What does it cost to align the spins of Au¹³⁺?

The gold ion Au¹³⁺ has 66 electrons and a fixed nucleus, with H = Σᵢ(−½∇ᵢ² − 79/rᵢ) + W (continuum, nonrelativistic, atomic units), where W sums 1/rᵢⱼ over 2145 pairs. Bound the lowest energy E(S) at total spin S = 0, 5, 10, 15, 20, 25, 28, 32 and 33, and compare it with the ground state's, E₀.

Bounds, including those on the percentage cost of full polarization, are rounded outwards (lower ones down, upper ones up). Gaps and percentages come from the printed numbers.

The Hartree–Fock determinant [Kr] 4d¹⁰ 4f¹⁴ 5s² 5p⁴ ³P gives E₀ ≤ −17813. A multiplet of spin S or more has a component with 33 + S electrons up and 33 − S down, which fill levels separately. Without W, shell n holds n² of each at −3120.5/n²:

S | up, by shell | down, by shell | Σ 1/(2n²) | E(S) ≥
0 | 1 + 4 + 9 + 16 + 3 | 1 + 4 + 9 + 16 + 3 | 103/25 | −25713
5 | 1 + 4 + 9 + 16 + 8 | 1 + 4 + 9 + 14 | 1639/400 | −25573
10 | 1 + 4 + 9 + 16 + 13 | 1 + 4 + 9 + 9 | 3233/800 | −25222
15 | 1 + 4 + 9 + 16 + 18 | 1 + 4 + 9 + 4 | 797/200 | −24871
20 | 1 + 4 + 9 + 16 + 23 | 1 + 4 + 8 | 1757/450 | −24368
25 | 1 + 4 + 9 + 16 + 25 + 3 | 1 + 4 + 3 | 89/24 | −23144
28 | 1 + 4 + 9 + 16 + 25 + 6 | 1 + 4 | 43/12 | −22364
32 | 1 + 4 + 9 + 16 + 25 + 10 | 1 | 113/36 | −19590
33 | 1 + 4 + 9 + 16 + 25 + 11 | 0 | 191/72 | −16556

This already excludes S = 33 for the ground state. Smearing the 66 electrons to Gaussians of width s lowers their repulsion, and their difference from a screening charge (charges q shaped like exp(−r²/a²)) has a positive Coulomb energy. Dropping that square gives Onsager's inequality W ≥ Σᵢu(rᵢ) − D, with u(r) = maxₛ[Σq erf(r/√(a² + s²))/r − 1/(√(2π)s)] and D = ΣΣqq′/√(π(a² + a′²)). That leaves independent electrons, whose lowest levels we add up. In −½∇² − 79/r + u with no condition on the spin, (q, a) = (2.5, 0.022), (9.3, 0.072), (19.6, 0.19), (33.6, 0.47) gives D ≤ 6416.12 and, per electron, the lower bounds 1s² −2722.28, 2s² −467.53, 2p⁶ −451.64, 3s² −118.67, 3p⁶ −110.86, 3d¹⁰ −95.86, 4s² −33.73, 4p⁶ −30.25, 4d¹⁰ −23.70, 4f¹⁴ −14.78, 5s² −12.91, 5p⁴ −11.63, so E₀ ≥ −11715.78 − 6416.12 ≥ −18132.

Refitting the screening for each S, and taking a determinant of that spin, brackets each excitation energy:

S | determinant | E(S) ≤ | E(S) ≥ | E(S) − E₀
0 | [Kr] 4d¹⁰ 4f¹⁴ 5s² 5p⁴ | −17813 | −18132 | 0 to 319
5 | [Kr] 4d¹⁰ 4f¹² 5s 5p³ 5d⁴ | −17799 | −18114 | 0 to 333
10 | [Kr] 4d¹⁰ 4f⁷ 5s 5p³ 5d⁵ 5f⁴ | −17758 | −18065 | 0 to 374
15 | [Kr] 4d⁵ 4f⁷ 5s 5p³ 5d⁵ 5f⁷ 6s 6p | −17658 | −17954 | 0 to 474
20 | [Ar] 3d⁹ 4s 4p³ 4d⁵ 4f⁷ 5s 5p³ 5d⁵ 5f⁷ 5g 6s 6p³ 6d² | −17432 | −17712 | 101 to 700
25 | [Ne] 3s² 3p⁵ 3d⁵ 4s 4p³ 4d⁵ 4f⁷ 5s 5p³ 5d⁵ 5f⁷ 5g⁷ 6s 6p³ 6d | −16878 | −17130 | 683 to 1254
28 | [Ne] 3s 3p³ 3d⁵ 4s 4p³ 4d⁵ 4f⁷ 5s 5p³ 5d⁵ 5f⁷ 5g⁹ 6s 6p³ 6d² | −16482 | −16714 | 1099 to 1650
32 | 1s² 2s 2p³ 3s 3p³ 3d⁵ 4s 4p³ 4d⁵ 4f⁷ 5s 5p³ 5d⁵ 5f⁷ 5g⁹ 6s 6p³ 6d⁵ 6f | −14476 | −14656 | 3157 to 3656
33 | 1s 2s 2p³ 3s 3p³ 3d⁵ 4s 4p³ 4d⁵ 4f⁷ 5s 5p³ 5d⁵ 5f⁷ 5g⁹ 6s 6p³ 6d⁵ 6f² | −11667 | −11817 | 5996 to 6465

Here are the certificates for four of these rows. For S = 15, (q, a) = (3.3, 0.025), (12.8, 0.09), (24.7, 0.25), (24.6, 0.75) and D ≤ 5874.16 (the unrounded sum of self-energies near 174, 726, 974, 322 and cross terms near 510, 366, 122, 1343, 470, 867). For S = 20, (q, a) = (2.8, 0.023), (10.5, 0.079), (23.7, 0.22), (28.4, 0.77) and D ≤ 5571.72 (the unrounded sum of self-energies near 136, 557, 1019, 418 and cross terms near 403, 339, 116, 1201, 435, 948). For S = 28, (q, a) = (2.5, 0.022), (10, 0.075), (18.9, 0.25), (33.6, 0.72) and D ≤ 4826.76 (the unrounded sum of self-energies near 113, 532, 570, 626 and cross terms near 361, 212, 132, 817, 524, 940). For S = 33, (q, a) = (3.1, 0.039), (11.2, 0.13), (25.1, 0.37), (26.3, 0.89) and D ≤ 4051.71 (the unrounded sum of self-energies near 98.3, 385, 679, 310 and cross terms near 289, 236, 103, 809, 370, 773). Lower bounds on the filled levels:

subshell | S = 15 | S = 20 | S = 28 | S = 33
1s | 1↑ 1↓ −2732.96 | 1↑ 1↓ −2742.28 | 1↑ 1↓ −2775.79 | 1↑ −2861.11
2s | 1↑ 1↓ −478.53 | 1↑ 1↓ −486.92 | 1↑ 1↓ −515.60 | 1↑ −558.27
2p | 3↑ 3↓ −462.60 | 3↑ 3↓ −471.25 | 3↑ 3↓ −501.01 | 3↑ −550.03
3s | 1↑ 1↓ −129.47 | 1↑ 1↓ −135.74 | 1↑ −153.81 | 1↑ −171.02
3p | 3↑ 3↓ −121.66 | 3↑ 3↓ −128.12 | 3↑ −147.12 | 3↑ −166.12
3d | 5↑ 5↓ −106.72 | 5↑ 4↓ −113.61 | 5↑ −134.93 | 5↑ −156.45
4s | 1↑ 1↓ −41.69 | 1↑ −45.64 | 1↑ −52.83 | 1↑ −59.59
4p | 3↑ 3↓ −38.18 | 3↑ −42.16 | 3↑ −49.59 | 3↑ −56.85
4d | 5↑ −31.65 | 5↑ −35.72 | 5↑ −43.71 | 5↑ −51.51
4f | 7↑ −22.99 | 7↑ −27.21 | 7↑ −36.28 | 7↑ −43.86
5s | 1↑ −15.88 | 1↑ −17.43 | 1↑ −19.72 | 1↑ −22.32
5p | 3↑ −14.40 | 3↑ −15.91 | 3↑ −18.20 | 3↑ −20.88
5d | 5↑ −11.76 | 5↑ −13.16 | 5↑ −15.44 | 5↑ −18.12
5f | 7↑ −8.54 | 7↑ −9.75 | 7↑ −11.91 | 7↑ −14.23
5g | empty | empty | 9↑ −7.79 | 9↑ −9.42
6s | 1↑ −7.81 | 1↑ −8.28 | 1↑ −9.11 | 1↑ −9.80
6p | 1↑ −7.19 | 3↑ −7.64 | 3↑ −8.45 | 3↑ −9.13
6d | empty | 3↑ −6.52 | 2↑ −7.29 | 5↑ −7.89
6f | empty | empty | empty | 2↑ −6.25

So E(15) ≥ −12078.98 − 5874.16 ≥ −17954, E(20) ≥ −12139.75 − 5571.72 ≥ −17712, E(28) ≥ −11886.81 − 4826.76 ≥ −16714 and E(33) ≥ −7764.90 − 4051.71 ≥ −11817. As −17712 > −17813, every ground state of Au¹³⁺ has S ≤ 19. S = 15 is not excluded: its determinant is 155 above the best one, but its gap is 296. Between neighbouring rows the bounds prove E(20) < E(25), E(25) < E(28), E(28) < E(32) and E(32) < E(33).

Each gap, split by evaluating the steps in the determinant, against its exchange energy X (uncertified):

S | gap | smearing loss | dropped square | the rest | X | gap/X
0 | 319 | 139 | 178 | 2 | 329 | 0.97
5 | 315 | 137 | 176 | 2 | 328 | 0.96
10 | 307 | 133 | 170 | 4 | 325 | 0.94
15 | 296 | 127 | 166 | 3 | 321 | 0.92
20 | 280 | 119 | 158 | 3 | 316 | 0.89
25 | 252 | 106 | 143 | 3 | 305 | 0.83
28 | 232 | 97 | 133 | 2 | 303 | 0.77
32 | 180 | 72 | 105 | 3 | 280 | 0.64
33 | 150 | 55 | 93 | 2 | 260 | 0.58

From S = 0 to 33 the antiparallel pairs, which no Fermi hole keeps apart, go from 1089 to 0, and the smearing loss from 42% to 21% of X. Full polarization costs between 33.6% and 35.7% of the total binding energy.